Lehmann's bounds on two ¹Σ⁺ levels of two electrons on charges 1, 3/2, 1 and 1 (line, R = 2 bohr)

Two electrons move in the continuum around fixed point charges: X(1), X(2), X(3) and X(4) lie on a line in that order, with spacing R, where R = 2. In atomic units Ĥ = h₁ + h₂ + 1/r₁₂, with h = −∇²/2 − 1/r_X(1) − (3/2)/r_X(2) − 1/r_X(3) − 1/r_X(4). Energies omit the Coulomb energy among the centres, 1/2 + 2·(3/2)/2 + 1/4 + (3/2)/4 + 1/6 ≈ 2.792. The point group is C∞v, of whose rotations about the z axis only multiples of 45° are used to sort the states. In the sector ¹Σ⁺ (totally symmetric), the levels are E₀ ≤ E₁ ≤ …, with each multiplet counted once. Enclose the lowest few together.

Energy bounds are rounded outwards (lower ones and ρ down, upper ones up), and certified gaps are rounded up. The height above E₀ and its percentage come from the printed bounds.

The states of h below −0.474 are counted by the eigenvalues above 1 of its Birman–Schwinger kernel. Expanding that in 1540 Sturmians, with a bound on the rest, shows that eigenvalue number 29 is at most 0.979, so there are only 28: 10×σ + 5×π + 3×δ + φ. Gaussian orbitals |i⟩ approximate those, and 2×π + 3×σ more allow for correlation. Bounds on their residuals prove h ≥ Σ eᵢ|i⟩⟨i| − 0.474(1 − P), where P projects on all 35. These are the main ones used below, with their radius about the centre of charge, their mean inverse distance from each kind of centre (which shows where they sit) and their e:

orbital | √⟨r²⟩ | ⟨1/r_X(1)⟩ | ⟨1/r_X(2)⟩ | ⟨1/r_X(3)⟩ | ⟨1/r_X(4)⟩ | e
1σ | 1.42 | 0.49 | 1.44 | 0.58 | 0.27 | −2.4021
2σ | 2.12 | 0.36 | 0.54 | 0.99 | 0.57 | −1.8499
3σ | 2.99 | 0.88 | 0.54 | 0.37 | 0.43 | −1.4991
4σ | 3.12 | 0.38 | 0.50 | 0.60 | 0.78 | −1.2560
5σ | 3.2 | 0.32 | 0.40 | 0.42 | 0.25 | −0.9870

Without repulsion a configuration has its bare energy, the sum of its e. A state with an electron outside P is only known to lie above −2.4021 − 0.474 = −2.8761, a ceiling on every bound from these orbitals. Bazley's projection restores part of the repulsion: by Cauchy–Schwarz, 1/r₁₂ is at least the operator that is (Q r₁₂ Q)⁻¹ on a set Q of configurations and 0 elsewhere, so that replacement lowers every level.

Alone in Q, a configuration is lifted by 1/⟨r₁₂⟩, which is less than its true ⟨1/r₁₂⟩, while the others stay at their bare energies. The lowest few are:

sector | configuration | bare | ⟨r₁₂⟩ | bare + 1/⟨r₁₂⟩ | ⟨1/r₁₂⟩
¹Σ⁺ | (1σ)² | −2.4021 − 2.4021 = −4.8042 | 1.528 | −4.15 | 0.897
¹Σ⁺ | 1σ 2σ | −2.4021 − 1.8499 = −4.2520 | 2.321 | −3.82 | 0.591
¹Σ⁺ | 1σ 3σ | −2.4021 − 1.4991 = −3.9012 | 2.695 | −3.53 | 0.533
¹Σ⁺ | (2σ)² | −1.8499 − 1.8499 = −3.6998 | 2.386 | −3.28 | 0.615
¹Σ⁺ | 1σ 4σ | −2.4021 − 1.2560 = −3.6581 | 3.349 | −3.36 | 0.462
¹Σ⁺ | 1σ 5σ | −2.4021 − 0.9870 = −3.3891 | 3.253 | −3.08 | 0.390
¹Σ⁺ | 2σ 3σ | −1.8499 − 1.4991 = −3.3490 | 3.016 | −3.02 | 0.484

That projection supplies a ρ ≤ Eₙ. Take the lowest n Ritz functions ψ of K correlated Gaussians, with upper bounds λ and residuals r = (Ĥ − λ)ψ. If their matrix of (Ĥ − x)(Ĥ − ρ) has k negative eigenvalues, then at least k levels lie between x and ρ, so Eₙ₋ₖ > x. That is Lehmann's bound. Even with half its kinetic energy, h is certified to stay above −4. So with T the electrons' kinetic energy and any s > 0, Ĥ + c ≥ (T + s)/2 for c = 8 + s/2. Dividing the product by Ĥ + c gives a weighted bound, in which (ρ + c)μ takes the place of ‖r‖² when x is near λ, for a certified μ ≥ 2⟨r|(T + s)⁻¹|r⟩. For comparison, "one by one" estimates the gap from applying that to single functions from the top down, each taking as its ρ the better of the result for the level above and Bazley's bound on it.

¹Σ⁺ has 13·14/2 (σ⊗σ) + 7·8/2 (π⊗π) + 3·4/2 (δ⊗δ) + 1·2/2 (φ⊗φ) = 126 configurations. With Q made from the lowest orbitals:

orbitals | size of Q | E₀ ≥ | E₁ ≥ | E₂ ≥
1 | 1 | −4.2520 | −4.1497 | −3.9012
2 | 3 | −4.1479 | −3.9012 | −3.7906
3 | 6 | −4.1375 | −3.7898 | −3.6581
4 | 10 | −4.1322 | −3.7775 | −3.4873
7 | 16 | −4.1238 | −3.7756 | −3.4854
12 | 25 | −4.1230 | −3.7725 | −3.4827
18 | 47 | −4.1175 | −3.7698 | −3.4714
28 | 77 | −4.1163 | −3.7683 | −3.4688
31 | 94 | −4.1098 | −3.7674 | −3.4646
35 | 126 | −4.0965 | −3.7570 | −3.4586

Take n = 2, ρ = −3.459, s = 2 and c = 9. In brackets is each Ritz value's gap to its weighted lower bound, with both rounded outwards:

K | λ₀ | λ₁ | seconds
8 | −4.014 (1.731) | −3.655 (1.077) | 0.3
16 | −4.046 (0.622) | −3.704 (0.614) | 0.7
32 | −4.061 (0.096) | −3.726 (0.264) | 1.4
64 | −4.065 (0.018) | −3.732 (0.059) | 3.3
128 | −4.0660 (0.0024) | −3.7334 (0.0079) | 10
256 | −4.06615 (0.00026) | −3.73357 (0.00081) | 39

At K = 256, the certified gaps compare with the estimates from the matrix's diagonal alone:

level | ‖r‖²/(ρ − λ) | unweighted gap | μ(ρ + c)/(ρ − λ) | weighted gap | one by one
E₀ | 0.0733/0.60715 ≈ 0.12 | 0.13 | 2.66×10⁻⁵·5.541/0.60715 ≈ 0.00024 | 0.00026 | 0.00042
E₁ | 0.0784/0.27457 ≈ 0.29 | 0.29 | 3.95×10⁻⁵·5.541/0.27457 ≈ 0.00080 | 0.00081 | 0.00080

level | leading configurations (uncertified) | best enclosure | height above E₀
E₀ | (1σ)² 81%, 1σ 2σ 10% | [−4.06641, −4.06615] | —
E₁ | 1σ 2σ 73%, 1σ 4σ 13% | [−3.73438, −3.73357] | [0.33177, 0.33284] (±0.16%)